Cutting a C₁₂H₁₂ non-Kekulé diradical with one pentagon into fragments: lower bounds in the Hubbard model

The molecule is C₁₂H₁₂, with the SMILES [CH2]C(=C)C([CH2])=CC=C1C=CC=C1. Its 12 carbons, numbered in that order, have one π orbital each, and the 12 bonds are 1–2–3, 4–5, 6–7–…–12, 2–4, 4–6 and 8–12. The Hamiltonian is H = −t Σ hᵢⱼ + U Σ nᵢ↑nᵢ↓, where hᵢⱼ = Σσ (c†ᵢσ cⱼσ + h.c.) hops along a bond. Here t = 1 and U = 2, so energies are in units of t.

We bound E₀, the lowest energy of this finite lattice model with 12 π electrons, using interacting pieces of at most six atoms.

Bounds are rounded outwards (lower ones down, upper ones up), unless marked “about”. Gaps and percentages come from the printed numbers.

From above, the best determinant found, which breaks spin symmetry with |n↑ − n↓| up to 0.70, gives −8.800 and a Lanczos vector of spin 0 over 853,776 determinants gives E₀ ≤ −9.505, with a hopping energy of −13.4. For a lower bound, put xᵢ = nᵢ − 1 and qᵢ = xᵢ²/2. Since Σxᵢ = 0, the on-site terms equal 2Σqᵢ, and any multiple μΣxᵢ can be subtracted. If H is cut into pieces, E₀ is at least the sum of their lowest eigenvalues, each taken over all electron numbers N and spins S (Anderson's bound).

Start with the pentagons with linking pieces. A linking piece is a bond that those rings miss, with its neighbours if that makes at most six. Each term is shared equally among those of the five pieces that contain it. Here μ = 0.

piece | how many | N, S | energy ≥
−(h₁₂ + h₂₃) − (1/2)(h₂₄ + h₄₅) − (1/3)h₄₆ + 2(q₁ + q₃) + q₂ + q₅ + (2/3)q₄ + (1/2)q₆ | 1 | 6, 0 | −2.954
−(1/2)(h₂₄ + h₄₅) − (1/3)(h₄₆ + h₆₇) + q₂ + q₅ + (2/3)(q₄ + q₇) + (1/2)q₆ | 1 | 5, 1/2 | −1.505
−(1/3)(h₄₆ + h₆₇) − (1/2)h₇₈ + (2/3)(q₄ + q₇ + q₈) + (1/2)q₆ | 1 | 4, 0 | −1.273
−(1/3)h₆₇ − (1/2)(h₇₈ + h₈₉ + h₈,₁₂) + (1/2)q₆ + (2/3)(q₇ + q₈) + q₉ + q₁₂ | 1 | 5, 1/2 | −1.627
−(1/2)(h₈₉ + h₈,₁₂) − (h₉,₁₀ + h₁₀,₁₁ + h₁₁,₁₂) + (2/3)q₈ + q₉ + q₁₂ + 2(q₁₀ + q₁₁) | 1 | 6, 0 | −3.677

So E₀ ≥ −2.954 − 1.505 − 1.273 − 1.627 − 3.677 = −11.036. The pieces' ground states disagree: ⟨h₄₆⟩ is 0.61 in {2, 4, 5, 6, 7} but 1.72 in {4, 6, 7, 8} (the symmetry-averaged trial state has 1.00), and ⟨q₉⟩ is 0.109 in {6, 7, 8, 9, 12} but 0.215 in {8, 9, 10, 11, 12} (the trial state has 0.175). Moving a little of a term to the piece where it contributes the higher energy raises the sum.

The next table tunes the shares, then adds a free-electron piece that spans the whole graph (its minimum is −Σ|one-electron levels|), and then lets overlapping pieces trade terms Sᵢ·Sⱼ, xᵢxⱼ and longer hops that cancel in the sum. Each entry has its own tuned μ. A piece that lies inside a larger one is dropped.

pieces | how many | atoms in each | equal | tuned | free piece | trades | gap/hopping energy | seconds
bonds | 12 | 2 | −18.771 | −18.739 | −12.747 | −12.747 | 24% | 2.8
stars (an atom and its neighbours) | 9 | 3–4 | −11.740 | −10.859 | −10.690 | −10.611 | 8.3% | 3.3
connected triples | 15 | 3 | −12.963 | −12.205 | −11.348 | −11.240 | 13% | 4.5
pentagons with linking pieces | 5 | 4–6 | −10.912 | −10.022 | −10.019 | −9.806 | 2.2% | 11
connected sets of four | 19 | 4 | −13.042 | −10.781 | −10.590 | −10.075 | 4.3% | 11
bonds with all their neighbours | 9 | 4–6 | −11.714 | −10.690 | −10.495 | −9.853 | 2.6% | 11

For the pentagons with linking pieces, the three steps remove 63%, 0.2% and 15% of the equal shares' gap. Without the free piece, the tuned bonds do worse than simply dropping U, which gives about −14.62.

Here is a whole certificate on the pentagons with linking pieces, with the shares from the column “tuned” rounded. Here μ = −0.35. A piece's slack is its mean in the trial state less its bound.

piece | copies | N, S | energy ≥ | slack
−(h₁₂ + h₂₃) − 0.7h₂₄ − 0.35h₄₅ − 0.25h₄₆ + 2(q₁ + q₃) + 1.95q₂ + 0.8q₄ + 0.6q₅ + 0.35(x₁ + x₂ + x₃) + 0.1x₄ + 0.15x₅ | 1 | 6, 0 | −2.684 | 0.037
−0.3h₂₄ − 0.65h₄₅ − 0.7h₄₆ − 0.2h₆₇ + 0.05q₂ + 1.2q₄ + 1.4q₅ + 1.15q₆ + 0.25x₄ + 0.2(x₅ + x₆) + 0.1x₇ | 1 | 5, 1/2 | −1.580 | 0.119
−0.05h₄₆ − 0.15h₆₇ − 0.1h₇₈ + 0.25q₆ + 0.3q₇ + 0.05q₈ + 0.05(x₆ + x₇) | 1 | 4, 0 | −0.299 | 0.048
−0.65h₆₇ − 0.9h₇₈ − 0.2(h₈₉ + h₈,₁₂) + 0.6q₆ + 1.7q₇ + 1.45q₈ + 0.1x₆ + 0.2x₇ + 0.05x₈ | 1 | tie, 4 to 6 electrons | −1.793 | 0.257
−0.8(h₈₉ + h₈,₁₂) − (h₉,₁₀ + h₁₀,₁₁ + h₁₁,₁₂) + 0.5q₈ + 2(q₉ + q₁₀ + q₁₁ + q₁₂) + 0.3x₈ + 0.35(x₉ + x₁₀ + x₁₁ + x₁₂) | 1 | 5, 1/2 | −3.688 | 0.078

So E₀ ≥ −2.684 − 1.580 − 0.299 − 1.793 − 3.688 = −10.044. The slacks add up to 0.539, which is this certificate's gap, and 48% of that lies in the piece on {6, 7, 8, 9, 12}. The best entry in the table of all the cuts gives −9.806 ≤ E₀ ≤ −9.505.